The best order of 6 unequal ions in a linear harmonic trap

6 classical particles move on the x axis: 2 of kind A (charge q = 1, trap energy 0.5x²), 1 of kind B (charge q = 1, trap energy 2x²) and 3 of kind C (charge q = 2, trap energy 2x²). A pair at distance r adds qq′/r. Find the order in the ground state, and enclose its energy E₀.

Bounds, including the cost of other orders, are rounded outwards (lower ones down, upper ones up), and the closest rival's energy down and its slack up. Percentages come from the printed bounds.

Clusters first. Write each trap energy as kx²/2. The k total 18, so Lagrange's identity bounds the trap energy below by Σ_pairs kk′r²/36, and each pair can be minimized alone.
pair | number | energy | best r | minimum
AA | 1 | (1/36)r² + 1/r | 2.621 | 0.5724
AB | 2 | (1/9)r² + 1/r | 1.651 | 0.9086
AC | 6 | (1/9)r² + 2/r | 2.08 | 1.4422
BC | 3 | (4/9)r² + 2/r | 1.31 | 2.2894
CC | 3 | (4/9)r² + 4/r | 1.651 | 3.6342
So E₀ ≥ 28.81. The sum of a triple's three such pair energies has the minimum (certified as below) ABA 2.414 (×1), ACA 3.572 (×3), ABC 4.756 (×6), ACC 6.913 (×6), CBC 8.653 (×3), CCC 12.164 (×1). Each pair lies in 4 triples, and dividing the total by 4 gives E₀ ≥ 30.31. The 15 clusters of 4, divided by 6, give 32.01. The 6 clusters of 5, divided by 4, give 33.28.

In a fixed order each pair energy is convex in x′ − x, so it lies above its tangent at trial positions, a constant force qq′/r². The particles then decouple. With G the net force on one from the others, minimizing kx²/2 − Gx gives E ≥ E_trial − Σ (kx − G)²/(2k) for that whole order. Take ACBCCA at −2.3, −1.2, −0.4, 0.3, 1.2, 2.4. For each later particle, a row gives the distance, the pair energy and the force on that particle.
A₁ | 1.1, 1.818, 1.653 | 1.9, 0.526, 0.277 | 2.6, 0.769, 0.296 | 3.5, 0.571, 0.163 | 4.7, 0.213, 0.045
C₂ | 0.8, 2.5, 3.125 | 1.5, 2.667, 1.778 | 2.4, 1.667, 0.694 | 3.6, 0.556, 0.154
B₃ | 0.7, 2.857, 4.082 | 1.6, 1.25, 0.781 | 2.8, 0.357, 0.128
C₄ | 0.9, 4.444, 4.938 | 2.1, 0.952, 0.454
C₅ | 1.2, 1.667, 1.389
particle | G | kx | slack
A₁ | −2.434 | −2.3 | 0.0090
C₂ | −4.098 | −4.8 | 0.062
B₃ | −1.589 | −1.6 | 1.5×10⁻⁵
C₄ | 0.764 | 1.2 | 0.024
C₅ | 5.187 | 4.8 | 0.019
A₆ | 2.17 | 2.4 | 0.026
The rows' pair energies sum to 3.897 + 7.39 + 4.464 + 5.396 + 1.667, and the trap adds 11.785. The minimum for ACBCCA is therefore in [34.45, 34.60].

trial for ACBCCA | lower | upper | gap/E₀
equal spacing 0.9 from −2.25, matched to the equilibrium | 30.7 | 35.5 | 14%
equilibrium rounded to 0.1 | 34.45 | 34.60 | 0.43%
equilibrium rounded to 0.01 | 34.5719 | 34.5752 | 0.0095%
equilibrium rounded to 0.001 | 34.574808 | 34.574840 | 9.3×10⁻⁵%
Measured from the final upper bound, the cluster bounds leave 17%, 12%, 7.4% and 3.7%.

The closest rival, AACBCC, taken at −2.61, −1.78, −0.86, −0.13, 0.57, 1.52, has the unbalanced forces 0.028, −0.044, 0.041, −0.013, −0.114, 0.094, so it can't go below its energy less its slack, 35.372 − 0.005 = 35.367. Certifying all 30 orders (up to reflection) at their equilibria, in interval arithmetic, took 0.05 s. The table has the lowest 14 and the highest two.
rank | order | spacings | E, at least
1 | ACBCCA | 1.15, 0.77, 0.69, 0.92, 1.14 | 34.574835
2 | AACBCC | 0.82, 0.92, 0.73, 0.70, 0.96 | 35.371
3 | AACCBC | 0.82, 0.92, 0.88, 0.67, 0.82 | 35.77
4 | ABCCCA | 1.02, 0.68, 0.85, 0.91, 1.13 | 35.88
5 | AABCCC | 0.83, 0.78, 0.67, 0.85, 0.95 | 36.21
6 | ACCBAC | 1.13, 0.91, 0.67, 0.59, 0.73 | 36.68
7 | ACBCAC | 1.14, 0.76, 0.67, 0.73, 0.72 | 36.73
8 | ACABCC | 1.11, 0.70, 0.55, 0.68, 0.95 | 36.84
9 | ACACBC | 1.11, 0.70, 0.70, 0.66, 0.81 | 37.28
10 | ACBACC | 1.13, 0.74, 0.51, 0.66, 0.93 | 37.30
11 | ACCABC | 1.13, 0.89, 0.66, 0.49, 0.79 | 37.57
12 | AACCCB | 0.81, 0.92, 0.88, 0.84, 0.68 | 37.58
13 | ABCCAC | 1.01, 0.67, 0.84, 0.72, 0.72 | 38.08
14 | ABACCC | 0.97, 0.49, 0.68, 0.84, 0.94 | 38.34
29 | BACACC | 0.48, 0.68, 0.65, 0.65, 0.92 | 41.72
30 | BCAACC | 0.64, 0.62, 0.50, 0.64, 0.91 | 42.40
The first equilibrium's energy is at most 34.574836. So 34.574835 ≤ E₀ ≤ 34.574836, and the ground state is ACBCCA. Any inequivalent order costs at least 0.79 more, about 2.3% of E₀.